Ground state of 9 logarithmic charges on the interval (0, 1) beside 2 fixed charges

9 classical unit charges move on the interval (0, 1), with the pair energy −ln|x − x′|. Each also has the energy U(x) = −ln|x| − 3 ln|x − 1|, from a charge 1 fixed at 0 and a charge 3 fixed at 1. Find the lowest energy E₀, and how close small clusters come to it from below.

Bounds are rounded outwards (lower ones down, upper ones up). Gaps come from the printed bounds.

With the order fixed, every term is convex, so the energy lies above its tangent plane and a stationary point is that sector's minimum. Following Stieltjes, let y = Π(x − x_i). The force on x_i from the other mobile charges is y″/(2y′), and must equal U′ = −1/x − 3/(x − 1). So (x² − x)y″ + (8x − 2)y′ vanishes at all 9 zeros of y, and is a multiple of y. The leading power fixes the factor as 144.

The operator acts as x ↦ 8x − 2, x² ↦ 18x² − 6x, x³ ↦ 30x³ − 12x², x⁴ ↦ 44x⁴ − 20x³, x⁵ ↦ 60x⁵ − 30x⁴, x⁶ ↦ 78x⁶ − 42x⁵, x⁷ ↦ 98x⁷ − 56x⁶, x⁸ ↦ 120x⁸ − 72x⁷, x⁹ ↦ 144x⁹ − 90x⁸. Matching powers from the top, each coefficient is the one before times −15/4, −36/23, −28/33, −1/2, −3/10, −10/57, −2/21, −3/68, −1/72, so y is proportional to the shifted Jacobi polynomial 653752x⁹ − 2451570x⁸ + 3837240x⁷ − 3255840x⁶ + 1627920x⁵ − 488376x⁴ + 85680x³ − 8160x² + 360x − 5, with zeros at 0.024, 0.08, 0.163, 0.269, 0.39, 0.52, 0.65, 0.772, 0.88.

The energy needs only symmetric functions. The discriminant Π(x_i − x_j)² is 2⁻²⁴·3⁹·5⁸·7⁸·11⁻⁹·13⁷·17⁻⁹·19⁻¹¹·23⁻¹⁵, while |y(0)| = 2⁻³·5·11⁻¹·17⁻¹·19⁻¹·23⁻¹ and |y(1)| = 2⁻³·7·13·17⁻¹·19⁻¹·23⁻¹. So
E₀ = 24 ln 2 − 4.5 ln 3 − 5 ln 5 − 7 ln 7 + 5.5 ln 11 − 6.5 ln 13 + 8.5 ln 17 + 9.5 ln 19 + 11.5 ln 23,
which lies between 74.652136 and 74.652137.

Cluster bounds, for comparison. Averaging over all subsets of m charges, E is 72/(m(m − 1)) times the mean energy of a subset in the weaker field tU, with t = (m − 1)/8. The same equation gives a subset's minimum, here for some of the m. The last column is the gap per pair, relative to the unit coupling.
m | t | polynomial | best positions | minimum | factor | lower bound | gap
2 | 1/8 | 96x² − 80x + 5 | 0.068, 0.765 | 1.29996 | 36 | 46.798 | 77%
3 | 1/4 | 64x³ − 80x² + 24x − 1 | 0.05, 0.389, 0.812 | 4.91242 | 12 | 58.949 | 44%
4 | 3/8 | 12288x⁴ − 20480x³ + 10560x² − 1760x + 55 | 0.04, 0.243, 0.547, 0.836 | 10.77140 | 6 | 64.628 | 28%
6 | 5/8 | … | 0.031, 0.134, 0.295, 0.49, 0.689, 0.862 | 29.35581 | 12/5 | 70.453 | 12%
8 | 7/8 | … | 0.026, 0.092, 0.193, 0.32, 0.463, 0.611, 0.752, 0.875 | 57.21605 | 9/7 | 73.563 | 3.0%